CO₂²⁰⁺ as a symmetric line: a lower bound from the local energy of a Jastrow function, built term by term from a shortlist

Two electrons move around these fixed nuclei, with positions (x, y, z) in bohr:
  1: charge 6 at (0, 0, 0)
  2: charge 8 at (0, 0, 0.5)
  3: charge 8 at (0, 0, −0.5)
E is the ground-state energy. In atomic units, without the constant repulsion between the nuclei, H = −∇²/2 + V, where ∇ acts on the coordinates of both electrons, u is the distance between them, and V is 1/u plus the sum over electrons and nuclei of −(charge)/(distance). Write Δ for ∇².
A variational calculation with many Gaussians gives −106.731, a little above E (computed). The task is to prove a lower bound without a basis set.

Terms that are alike share a coefficient, and are written as sums:
  Σ is over all the nuclei
  Σ_A is over nucleus 1
  Σ_B is over nuclei 2 and 3
  Σ_K is over the pairs (1, 2) and (1, 3), 0.50 apart
  Σ_L is over the pair (2, 3), 1.0 apart
Inside a sum, a is an electron's distance from the first nucleus and b from the second. So |∇a| = 1 and Δa = 2/a, and c = ∇a·∇b is the cosine of the angle between the directions to the two nuclei. Also r² = x² + y² + z². A term for one electron stands for its sum over both.
Terms for both electrons depend on u and, inside a sum, on the electrons' distances a₁ and a₂ from the nucleus, on Hylleraas's coordinates s = a₁ + a₂ and t = a₁ − a₂, and on the scalar product h of their positions measured from it. In those terms p = a₁a₂, and c is instead h/p, the cosine of the angle between the electrons. Then
  |∇s|² = 2, |∇t|² = 2, |∇u|² = 2, |∇h|² = (s² + t²)/2, ∇s·∇t = 0, ∇s·∇u = s(1 − c)/u, ∇s·∇h = sc, ∇t·∇u = t(1 + c)/u, ∇t·∇h = −tc, ∇u·∇h = −u, Δs = 2s/p, Δt = −2t/p, Δu = 4/u, Δh = 0.
They may also use w = z/(0.03 + r²), with a subscript for the electron.

The local energy of φ = exp(−S) is
  W = Hφ/φ = V + ΔS/2 − |∇S|²/2.
For any state ψ, integration by parts gives ⟨ψ|H − W|ψ⟩ = ∫|∇ψ − ψ∇φ/φ|²/2 ≥ 0, so E ≥ inf W (Barta's inequality). Here S must be finite inside the region. It may have cusps, but no kink across a surface, which would add a delta function to W. W is concave in the coefficients of S, so optimizing them is a convex problem with one constraint for each configuration, and only a few constraints are active. Adding a multiple of f to S changes W at the rate Δf/2 − ∇S·∇f. It can raise the best bound by at most its coefficient times the sum of these rates, weighted by the active constraints' Lagrange multipliers. Limits are for ε → 0⁺. Where W diverges, the constraint is that its leading coefficient is not negative, and the rates are those of that coefficient. The rates use the printed coefficients. Multipliers and optimized values are only computed. The multipliers add up to 1, apart from those where W diverges, and negligible ones are left out. “Proved” means that W ≥ the bound was verified for all configurations by interval arithmetic on boxes, with 1/r as a coordinate far away, and with each pole bounded through its coefficient. In six dimensions that is costly, so only the last S is proved. To keep it affordable, the optimization holds the coefficient of each pole at a nucleus above 0.096, and that of 1/u above 0.15. The proved bound is rounded down, and the gaps and the final percentage come from the printed energies.

Start with S = α Σ_A(a) + β Σ_B(a), a product of orbitals on all the nuclei. W's poles at the nuclei must not be negative, so α ≥ 6 and β ≥ 8. But far away all the ∇a are parallel, so |∇S|² tends to at least 968, and the best bound is only −484. S needs each cusp only near its own nucleus.

The first new term comes from a scan of logarithms and reciprocals of sums over the nuclei, with constants sized from the charges and the variational calculation. Every candidate in turn is added, with all the coefficients roughly optimized, and one is picked by how much of the gap to the computed E it closes, with a penalty for its length. The other candidates shown are sampled afterwards, favouring those that gain, but leaving out any that beat it or nearly tie.

Round 1. About 70 candidates are tried for a term γf, including these:
  f = ln(1.5 Σ_A(exp(−10a)) + Σ_B(exp(−10a))).
  f = ln(Σ(exp(−15a))), for which, with m for the sum, ∇m = Σ((−15 exp(−15a))∇a), Δm = Σ((225 − 30/a) exp(−15a)) and Δf = Δm/m − |∇m|²/m².
  f = ln(Σ(exp(−6a))), for which, with m for the sum, ∇m = Σ((−6 exp(−6a))∇a), Δm = Σ((36 − 12/a) exp(−6a)) and Δf = Δm/m − |∇m|²/m².
With all the coefficients optimized again:
  f | best γ | bound
  ln(1.5 Σ_A(exp(−10a)) + Σ_B(exp(−10a))) | −0.63 | −126
  ln(Σ(exp(−15a))) | −0.38 | −144
  ln(Σ(exp(−6a))) | −1.3 | −111
Keep ln(Σ(exp(−6a))), so that S = α Σ_A(a) + β Σ_B(a) + γ ln(Σ(exp(−6a))).
Refined further, the optimum has γ ≈ −1.29, β ≈ 0.847 and α ≈ −0.308, and before rounding gives inf W ≈ −111.3 (computed), which leaves a gap of 4.6 to the computed E.
At the optimum, the active constraints are:
  (1) electron 1 at (0, 0, 0.6), 0.10 from nucleus 2; electron 2 at (0.09, 0, −0.31), 0.21 from nucleus 3; u ≈ 0.91: multiplier 0.72
  (2) electron 1 at (−0.11, 0, 0.32), 0.21 from nucleus 2; electron 2 at (0.11, 0, −0.32), 0.21 from nucleus 3; u ≈ 0.68: multiplier 0.28

Later terms often gain nothing until others are there, so a larger search, which is not shown, first makes a shortlist. From about 230 simple terms, sized in the same way, it adds many to S, picking each to reduce the mean square of W's shortfall below a goal near the computed E. It then drops the least useful of them until 10 are left, and repeats the adding and dropping twice more.
The later rounds go back to the S of round 1, and only decide in what order to add these terms, and when to stop. Each optimizes roughly with every unused one, then fully with the three that look best, and keeps the best of those. Their pairs are tried too, and the best pair is kept instead if it does clearly better and none of the three gains much alone. Only then are the pairs shown, without near-ties. A few other terms are drawn at random for comparison. They are never kept, and are left out if they nearly tie with the best of the three, or beat it.

Round 2. The shortlist has 10 candidates for a term δf, and these look best:
  f = Σ_K(ln(a² + b²)), Δf = Σ_K(12/(a² + b²) − 4a²/(a² + b²)² − 4b²/(a² + b²)² − 8abc/(a² + b²)²).
  f = ln(1.5 Σ_A(exp(−8a)) + Σ_B(exp(−8a))).
  f = Σ_K((a − b)⁴), Δf = Σ_K(8(a − b)³/a − 8(a − b)³/b + 24(1 − c)(a − b)²).
Others, for comparison:
  f = Σ_B(t²u/(0.2 + s)²), Δf = Σ_B(4t²(2 + c)/(u(0.2 + s)²) + 4u/(0.2 + s)² − 4t²u/(p(0.2 + s)²) + 4st²(c − 1)/(u(0.2 + s)³) − 4st²u/(p(0.2 + s)³) + 12t²u/(0.2 + s)⁴).
  f = ln(Σ(exp(−15a))).
  f = Σ_L((a − b)²), Δf = Σ_L(12 − 4a/b − 4b/a − 4c).
With all the coefficients optimized again:
  f | rates at (1), (2) | weighted sum | best δ | bound
  Σ_K(ln(a² + b²)) | −3.7, 65 | 16 | 0.054 | −110.8
  ln(1.5 Σ_A(exp(−8a)) + Σ_B(exp(−8a))) | 1.3, 19 | 6.3 | 0.53 | −109.7
  Σ_K((a − b)⁴) | −4.8, −0.029 | −3.5 | −0.43 | −110.3
  Σ_B(t²u/(0.2 + s)²) | −3.34, 7.90 | −0.19 | no gain (meaning under about 1% of what is left to gain)
  ln(Σ(exp(−15a))) | 11, 47 | 21 | 0.015 | −111.2
  Σ_L((a − b)²) | −12, 12 | −5.3 | −0.39 | −110.0
Keep ln(1.5 Σ_A(exp(−8a)) + Σ_B(exp(−8a))), so that S = α Σ_A(a) + β Σ_B(a) + γ ln(Σ(exp(−6a))) + δ ln(1.5 Σ_A(exp(−8a)) + Σ_B(exp(−8a))).
Refined further, the optimum has δ ≈ 0.521, γ ≈ −1.98, β ≈ 0.975 and α ≈ −0.642, and before rounding gives inf W ≈ −109.7 (computed), which leaves a gap of 3.0.
At the optimum, the active constraints are:
  (1) electron 1 at (−0.124, 0, 0.458), 0.13 from nucleus 2; electron 2 at (0.124, 0, −0.458), 0.13 from nucleus 3; u ≈ 0.95: multiplier 0.66
  (2) electron 1 at (0, 0, 0.6), 0.10 from nucleus 2; electron 2 at (0.12, 0, −0.45), 0.13 from nucleus 3; u ≈ 1.1: multiplier 0.34
  (3) electron 1 at (ε, 0, 0), on nucleus 1; electron 2 at (−0.04, 0, 0.6), 0.11 from nucleus 2; u ≈ 0.60: εW → α − 5.46γ − 7.81δ − 6 (to three digits), multiplier 0.37

Round 3. The shortlist has nine candidates for a term ηf, and these look best:
  f = u, Δf = 4/u.
  f = Σ_B(√(0.1 + a²)), Δf = Σ_B(3/√(0.1 + a²) − a²/((0.1 + a²)√(0.1 + a²))).
  f = ln(5 Σ_A(exp(−8a)) + Σ_B(exp(−8a))).
Others, for comparison:
  f = ln(2 Σ_A(exp(−15a)) + Σ_B(exp(−15a))).
  f = ln(30 Σ_A(exp(−8a)) + Σ_B(exp(−8a))).
  f = Σ_A(u²/(0.3 + s)²), Δf = Σ_A(12/(0.3 + s)² − 8s(1 − c)/(0.3 + s)³ − 4su²/(p(0.3 + s)³) + 12u²/(0.3 + s)⁴).
With all the coefficients optimized again:
  f | rates at (1), (2), (3) | weighted sum | best η | bound
  u | 0.34, −6.4, 0 | −2.0 | no gain
  Σ_B(√(0.1 + a²)) | 5.0, −3.1, 0 | 2.2 | 0.52 | −108.81
  ln(5 Σ_A(exp(−8a)) + Σ_B(exp(−8a))) | 18, 5.6, −7.9 | 11 | 0.036 | −109.48
  ln(2 Σ_A(exp(−15a)) + Σ_B(exp(−15a))) | −1.2, −18, −15 | −12 | −0.039 | −109.29
  ln(30 Σ_A(exp(−8a)) + Σ_B(exp(−8a))) | 17, 21, −8.0 | 15 | 0.016 | −109.56
  Σ_A(u²/(0.3 + s)²) | −2.2, −2.6, −0.99 | −2.7 | no gain
Keep Σ_B(√(0.1 + a²)), so that S = α Σ_A(a) + β Σ_B(a) + γ ln(Σ(exp(−6a))) + δ ln(1.5 Σ_A(exp(−8a)) + Σ_B(exp(−8a))) + η Σ_B(√(0.1 + a²)).
Refined further, the optimum has η ≈ 0.521, δ ≈ 0.478, γ ≈ −1.95, β ≈ 0.669 and α ≈ −0.839, and before rounding gives inf W ≈ −108.81 (computed), which leaves a gap of 2.1.
At the optimum, the active constraints are:
  (1) electron 1 at (−0.17, 0, 0.45), 0.18 from nucleus 2; electron 2 at (0.17, 0, −0.45), 0.18 from nucleus 3; u ≈ 0.96: multiplier 0.78
  (2) electron 1 at (0.13, 0, −0.14), 0.19 from nucleus 1; electron 2 at (−0.2, 0, 0.5), 0.20 from nucleus 2; u ≈ 0.72: multiplier 0.14
  (3) electron 1 at (−0.02, 0, 0.68), 0.18 from nucleus 2; electron 2 at (0.12, 0, −0.15), 0.19 from nucleus 1; u ≈ 0.84: multiplier 0.08
  (4) electron 1 at (ε, 0, 0.5), on nucleus 2; electron 2 at (0.21, 0, −0.08), 0.22 from nucleus 1; u ≈ 0.62: εW → β − 5.7γ − 7.78δ − 8 (to three digits), multiplier 3.8
  (5) electron 1 at (ε, 0, 0), on nucleus 1; electron 2 at (0.06, 0, 0.72), 0.23 from nucleus 2; u ≈ 0.72: εW → α − 5.46γ − 7.81δ − 6 (to three digits), multiplier 0.88

Round 4. The shortlist has eight candidates for a term ζf, and these look best:
  f = ln(5 Σ_A(exp(−8a)) + Σ_B(exp(−8a))).
  f = u.
  f = Σ_K(1/(0.01 + ab)), Δf = Σ_K(−2a/(b(0.01 + ab)²) − 2b/(a(0.01 + ab)²) − 2c/(0.01 + ab)² + 2a²/(0.01 + ab)³ + 2b²/(0.01 + ab)³ + 4abc/(0.01 + ab)³).
Others, for comparison:
  f = Σ_A(1/((0.1 + a₁²)(0.1 + a₂²))).
  f = Σ(t⁴/(1 + s)⁴), Δf = Σ(24t²/(1 + s)⁴ − 8t⁴/(p(1 + s)⁴) − 8st⁴/(p(1 + s)⁵) + 40t⁴/(1 + s)⁶).
  f = Σ(u/(0.2 + s)), Δf = Σ(4/(u(0.2 + s)) − 2s(1 − c)/(u(0.2 + s)²) − 2su/(p(0.2 + s)²) + 4u/(0.2 + s)³).
With all the coefficients optimized again:
  f | rates at (1), (2), (3), (4), (5) | weighted sum | best ζ | bound
  ln(5 Σ_A(exp(−8a)) + Σ_B(exp(−8a))) | 45, 26, 24, −7.3, −7.9 | 6.0 | 0.011 | −108.77
  u | −2.2, −5.6, −9.0, 0, 0 | −3.2 | −0.013 | −108.77
  Σ_K(1/(0.01 + ab)) | 840, 740, 790, −5000, −10000 | −27000 | −0.000017 | −108.57
  Σ_A(1/((0.1 + a₁²)(0.1 + a₂²))) | 100, 180, 250, 0, 0 | 120 | 0.00066 | −108.73
  Σ(t⁴/(1 + s)⁴) | 1.36, 0.453, 0.135, −0.190, −0.243 | 0.20 | no gain
  Σ(u/(0.2 + s)) | −3.3, −12, −13, −0.92, −0.85 | −9.5 | −0.0055 | −108.78
Keep Σ_K(1/(0.01 + ab)), so that S = α Σ_A(a) + β Σ_B(a) + γ ln(Σ(exp(−6a))) + δ ln(1.5 Σ_A(exp(−8a)) + Σ_B(exp(−8a))) + η Σ_B(√(0.1 + a²)) + ζ Σ_K(1/(0.01 + ab)).
Refined further, the optimum has ζ ≈ −0.0000176, η ≈ 0.654, δ ≈ 0.444, γ ≈ −1.91, β ≈ 0.569 and α ≈ −0.863, and before rounding gives inf W ≈ −108.57 (computed), which leaves a gap of 1.8.
At the optimum, the active constraints are:
  (1) electron 1 at (0.08, 0, −0.17), 0.19 from nucleus 1; electron 2 at (−0.02, 0, 0.74), 0.24 from nucleus 2; u ≈ 0.92: multiplier 0.49
  (2) electron 1 at (−0.08, 0, 0.4), 0.13 from nucleus 2; electron 2 at (0.08, 0, −0.4), 0.13 from nucleus 3; u ≈ 0.82: multiplier 0.31
  (3) electron 1 at (−0.001, 0, 0.545), 0.045 from nucleus 2; electron 2 at (0.087, 0, −0.168), 0.19 from nucleus 1; u ≈ 0.72: multiplier 0.14
  (4) electron 1 at (0.12, 0, −0.16), 0.20 from nucleus 1; electron 2 at (−0.23, 0, 0.5), 0.23 from nucleus 2; u ≈ 0.75: multiplier 0.06
  (5) electron 1 at (ε, 0, 0.5), on nucleus 2; electron 2 at (0.22, 0, 0.12), 0.25 from nucleus 1; u ≈ 0.44: εW → β − 5.7γ − 7.78δ − 5000ζ − 8 (to three digits), multiplier 0.14

Round 5. The shortlist has seven candidates for a term κf, and these look best:
  f = Σ_K((a − b)⁴).
  f = (w₁ − w₂)².
  f = u.
Others, for comparison:
  f = Σ_A(h/(0.2 + s)), Δf = Σ_A(−2hs/(p(0.2 + s)²) − 2sc/(0.2 + s)² + 4h/(0.2 + s)³).
  f = Σ_B(u²/(0.3 + s)³), Δf = Σ_B(12/(0.3 + s)³ − 12s(1 − c)/(0.3 + s)⁴ − 6su²/(p(0.3 + s)⁴) + 24u²/(0.3 + s)⁵).
With all the coefficients optimized again:
  f | rates at (1), (2), (3), (4), (5) | weighted sum | best κ | bound
  Σ_K((a − b)⁴) | −2.4, 3.0, −11, 1.1, −0.50 | −1.8 | −0.14 | −108.40
  (w₁ − w₂)² | −630, −330, −600, −300, 0 | −510 | −0.00054 | −108.42
  u | −9.0, 8.5, −8.1, −5.6, 0 | −3.2 | −0.080 | −108.41
  Σ_A(h/(0.2 + s)) | 2.6, −0.19, 2.6, 3.4, 0 | 1.8 | 0.091 | −108.49
  Σ_B(u²/(0.3 + s)³) | −3.8, 8.1, −31, −1.6, −1.9 | −4.1 | −0.018 | −108.54
Keep Σ_K((a − b)⁴), so that S = α Σ_A(a) + β Σ_B(a) + γ ln(Σ(exp(−6a))) + δ ln(1.5 Σ_A(exp(−8a)) + Σ_B(exp(−8a))) + η Σ_B(√(0.1 + a²)) + ζ Σ_K(1/(0.01 + ab)) + κ Σ_K((a − b)⁴).
Refined further, the optimum has κ ≈ −0.136, ζ ≈ −0.0000171, η ≈ 0.673, δ ≈ 0.42, γ ≈ −1.84, β ≈ 0.698 and α ≈ −0.93, and before rounding gives inf W ≈ −108.4 (computed), which leaves a gap of 1.7.
At the optimum, the active constraints are:
  (1) electron 1 at (−0.049, 0.003, 0.405), 0.11 from nucleus 2; electron 2 at (0.11, 0, −0.713), 0.24 from nucleus 3; u ≈ 1.1: multiplier 0.32
  (2) electron 1 at (−0.09, 0, 0.42), 0.12 from nucleus 2; electron 2 at (0.09, 0, −0.42), 0.12 from nucleus 3; u ≈ 0.86: multiplier 0.25
  (3) electron 1 at (0.14, 0, −0.11), 0.18 from nucleus 1; electron 2 at (−0.13, 0, 0.74), 0.27 from nucleus 2; u ≈ 0.89: multiplier 0.21
  (4) electron 1 at (0, 0, 0.55), 0.050 from nucleus 2; electron 2 at (0.05, 0, −0.41), 0.10 from nucleus 3; u ≈ 0.96: multiplier 0.13
  (5) electron 1 at (0.13, 0, −0.04), 0.14 from nucleus 1; electron 2 at (−0.13, 0, 0.75), 0.28 from nucleus 2; u ≈ 0.83: multiplier 0.09
  (6) electron 1 at (ε, 0, 0.5), on nucleus 2; electron 2 at (0.22, 0, 0.12), 0.25 from nucleus 1; u ≈ 0.44: εW → β − 5.7γ − 7.78δ − 5000ζ − 0.5κ − 8 (to three digits), multiplier 0.18

Round 6. The shortlist has six candidates for a term νf, and these look best:
  f = Σ_K(ln(a² + b²)).
  f = ln(5 Σ_A(exp(−8a)) + Σ_B(exp(−8a))).
  f = u.
Others, for comparison:
  f = Σ_K(1/(0.02 + ab)), Δf = Σ_K(−2a/(b(0.02 + ab)²) − 2b/(a(0.02 + ab)²) − 2c/(0.02 + ab)² + 2a²/(0.02 + ab)³ + 2b²/(0.02 + ab)³ + 4abc/(0.02 + ab)³).
  f = Σ(u²/(0.3 + s)³), Δf = Σ(12/(0.3 + s)³ − 12s(1 − c)/(0.3 + s)⁴ − 6su²/(p(0.3 + s)⁴) + 24u²/(0.3 + s)⁵).
  f = Σ_A(u/(0.3 + s)), Δf = Σ_A(4/(u(0.3 + s)) − 2s(1 − c)/(u(0.3 + s)²) − 2su/(p(0.3 + s)²) + 4u/(0.3 + s)³).
With all the coefficients optimized again:
  f | rates at (1), (2), (3), (4), (5), (6) | weighted sum | best ν | bound
  Σ_K(ln(a² + b²)) | 15, 66, −31, 13, −34, 0 | 13 | 0.0059 | −108.36
  ln(5 Σ_A(exp(−8a)) + Σ_B(exp(−8a))) | 31, −0.85, 43, −89, 37, −7.3 | 9.2 | 0.038 | −108.19
  u | −2.5, 6.6, −10, −2.1, −9.7, 0 | −2.4 | −0.036 | −108.36
  Σ_K(1/(0.02 + ab)) | 330, 470, 570, 480, 820, −1200 | 260 | no gain
  Σ(u²/(0.3 + s)³) | −1.5, 1.9, −5.9, −19, −6.3, −1.9 | −4.6 | no gain
  Σ_A(u/(0.3 + s)) | −1.8, −0.41, −4.3, −1.8, −4.6, 0 | −2.2 | −0.054 | −108.35
Keep ln(5 Σ_A(exp(−8a)) + Σ_B(exp(−8a))), so that S = α Σ_A(a) + β Σ_B(a) + γ ln(Σ(exp(−6a))) + δ ln(1.5 Σ_A(exp(−8a)) + Σ_B(exp(−8a))) + η Σ_B(√(0.1 + a²)) + ζ Σ_K(1/(0.01 + ab)) + κ Σ_K((a − b)⁴) + ν ln(5 Σ_A(exp(−8a)) + Σ_B(exp(−8a))).
Refined further, the optimum has ν ≈ 0.0371, κ ≈ −0.276, ζ ≈ −0.0000174, η ≈ 0.669, δ ≈ 0.277, γ ≈ −1.68, β ≈ 0.743 and α ≈ −0.882, and before rounding gives inf W ≈ −108.19 (computed), which leaves a gap of 1.5.
At the optimum, the active constraints are:
  (1) electron 1 at (0.09, 0, −0.2), 0.22 from nucleus 1; electron 2 at (−0.19, 0, 0.63), 0.23 from nucleus 2; u ≈ 0.88: multiplier 0.45
  (2) electron 1 at (0.065, 0, −0.509), 0.066 from nucleus 3; electron 2 at (−0.021, 0.001, 0.382), 0.12 from nucleus 2; u ≈ 0.90: multiplier 0.24
  (3) electron 1 at (0.13, 0, −0.02), 0.13 from nucleus 1; electron 2 at (−0.2, 0, 0.67), 0.26 from nucleus 2; u ≈ 0.76: multiplier 0.21
  (4) electron 1 at (0.055, 0, −0.514), 0.057 from nucleus 3; electron 2 at (−0.017, 0, 0.384), 0.12 from nucleus 2; u ≈ 0.90: multiplier 0.07
  (5) electron 1 at (−0.06, 0, 0.4), 0.12 from nucleus 2; electron 2 at (0.06, 0, −0.4), 0.12 from nucleus 3; u ≈ 0.81: multiplier 0.03
  (6) electron 1 at (ε, 0, 0.5), on nucleus 2; electron 2 at (0.22, 0, 0.12), 0.25 from nucleus 1; u ≈ 0.44: εW → β − 5.7γ − 7.78δ − 5000ζ − 0.5κ − 7.33ν − 8 (to three digits), multiplier 0.18

Round 7. The shortlist has five candidates for a term τf, and these look best:
  f = Σ_B(h/(1 + s)²), Δf = Σ_B(−4hs/(p(1 + s)³) − 4sc/(1 + s)³ + 12h/(1 + s)⁴).
  f = u.
  f = Σ_K(ln(a² + b²)).
Another, for comparison:
  f = Σ_K((a − b)³), Δf = Σ_K(−6a²/b + 30a + 6b²/a − 30b − 12ac + 12bc).
With all the coefficients optimized again:
  f | rates at (1), (2), (3), (4), (5), (6) | weighted sum | best τ | bound
  Σ_B(h/(1 + s)²) | 1.4, −0.80, 1.8, −0.62, −2.3, 0 | 0.70 | 0.054 | −108.16
  u | −6.9, 4.6, −9.1, 4.0, 11, 0 | −3.3 | −0.047 | −108.11
  Σ_K(ln(a² + b²)) | −3.1, 60, −33, 57, 100, 0 | 13 | 0.012 | −108.10
  Σ_K((a − b)³) | 0.36, 2.6, −2.8, 0.46, 9.6, −0.75 | 0.38 | no gain
Some pairs, as τf + ξg:
  f | g | best τ, ξ | bound
  Σ_K(ln(a² + b²)) | u | 0.012, −0.025 | −108.04
  u | Σ_B(h/(1 + s)²) | −0.23, −0.58 | −107.94
  Σ_K(ln(a² + b²)) | Σ_B(h/(1 + s)²) | 0.012, 0.064 | −108.07
Keep u and Σ_B(h/(1 + s)²), so that S = α Σ_A(a) + β Σ_B(a) + γ ln(Σ(exp(−6a))) + δ ln(1.5 Σ_A(exp(−8a)) + Σ_B(exp(−8a))) + η Σ_B(√(0.1 + a²)) + ζ Σ_K(1/(0.01 + ab)) + κ Σ_K((a − b)⁴) + ν ln(5 Σ_A(exp(−8a)) + Σ_B(exp(−8a))) + τu + ξ Σ_B(h/(1 + s)²).
Refined further, the optimum has ξ ≈ −0.568, τ ≈ −0.229, ν ≈ 0.0499, κ ≈ −0.288, ζ ≈ −0.0000183, η ≈ 0.753, δ ≈ 0.293, γ ≈ −1.72, β ≈ 0.699 and α ≈ −0.844, and before rounding gives inf W ≈ −107.94 (computed), which leaves a gap of 1.2.
At the optimum, the active constraints with the largest multipliers, apart from those where W diverges, are:
  (1) electron 1 at (0.13, 0, 0.03), 0.13 from nucleus 1; electron 2 at (0.21, 0, 0.65), 0.26 from nucleus 2; u ≈ 0.63: multiplier 0.3
  (2) electron 1 at (0.19, 0, −0.51), 0.19 from nucleus 3; electron 2 at (−0.19, 0, 0.51), 0.19 from nucleus 2; u ≈ 1.1: multiplier 0.2
  (3) electron 1 at (−0.03, 0, 0.53), 0.042 from nucleus 2; electron 2 at (0.11, 0, −0.23), 0.25 from nucleus 1; u ≈ 0.77: multiplier 0.16
  (4) electron 1 at (0, 0, 0.36), 0.14 from nucleus 2; electron 2 at (0, 0, −0.36), 0.14 from nucleus 3; u ≈ 0.72: multiplier 0.12

Round 8. The shortlist has three candidates for a term θf:
  f = (w₁ − w₂)².
  f = Σ(t²/(0.2 + u)²), Δf = Σ(4/(0.2 + u)² − 4t²/(p(0.2 + u)²) − 8t²(2 + c)/(u(0.2 + u)³) + 12t²/(0.2 + u)⁴).
  f = Σ_K(ln(a² + b²)).
Others, for comparison:
  f = Σ_B(t²/(0.2 + s)³), Δf = Σ_B(4/(0.2 + s)³ − 4t²/(p(0.2 + s)³) − 6st²/(p(0.2 + s)⁴) + 24t²/(0.2 + s)⁵).
  f = Σ(1/((0.02 + a₁²)(0.02 + a₂²))).
  f = ln(Σ(a)), for which, with m for the sum, ∇m = Σ((1)∇a), Δm = Σ(2/a) and Δf = Δm/m − |∇m|²/m².
  f = Σ_A(ln(1 + s + u)), Δf = Σ_A(4/(u(1 + s + u)) + 2s/(p(1 + s + u)) − 4/(1 + s + u)² − 2s(1 − c)/(u(1 + s + u)²)).
With all the coefficients optimized again:
  f | best θ | bound
  (w₁ − w₂)² | no gain
  Σ(t²/(0.2 + u)²) | −0.024 | −107.82
  Σ_K(ln(a² + b²)) | 0.0063 | −107.92
  Σ_B(t²/(0.2 + s)³) | no gain
  Σ(1/((0.02 + a₁²)(0.02 + a₂²))) | no gain
  ln(Σ(a)) | no gain
  Σ_A(ln(1 + s + u)) | no gain
Keep Σ(t²/(0.2 + u)²), so that S = α Σ_A(a) + β Σ_B(a) + γ ln(Σ(exp(−6a))) + δ ln(1.5 Σ_A(exp(−8a)) + Σ_B(exp(−8a))) + η Σ_B(√(0.1 + a²)) + ζ Σ_K(1/(0.01 + ab)) + κ Σ_K((a − b)⁴) + ν ln(5 Σ_A(exp(−8a)) + Σ_B(exp(−8a))) + τu + ξ Σ_B(h/(1 + s)²) + θ Σ(t²/(0.2 + u)²).
Refined further, the optimum has θ ≈ −0.0244, ξ ≈ −0.471, τ ≈ −0.254, ν ≈ 0.0568, κ ≈ −0.293, ζ ≈ −0.0000261, η ≈ 0.806, δ ≈ 0.283, γ ≈ −1.7, β ≈ 0.719 and α ≈ −0.88, and before rounding gives inf W ≈ −107.82 (computed), which leaves a gap of 1.1.
The search went on, but no later round gained much on its own, so the rest of the shortlist is left unused, although the whole of it had given a higher bound.

With the coefficients rounded one at a time, optimizing the rest again, and with room left for the interval arithmetic,
  S = −0.86 Σ_A(a) + 0.71 Σ_B(a) − 1.706 ln(Σ(exp(−6a))) + 0.28 ln(1.5 Σ_A(exp(−8a)) + Σ_B(exp(−8a))) + 0.8 Σ_B(√(0.1 + a²)) − 0.00003 Σ_K(1/(0.01 + ab)) − 0.3 Σ_K((a − b)⁴) + 0.06 ln(5 Σ_A(exp(−8a)) + Σ_B(exp(−8a))) − 0.26u − 0.5 Σ_B(h/(1 + s)²) − 0.024 Σ(t²/(0.2 + u)²)
is proved to give E ≥ −108.01. Less room was tried first, but a trial run of the proof failed or looked too costly. Without the electrons' repulsion the energy would be −109.07 (computed), so the bound recovers about 45% of what the repulsion adds.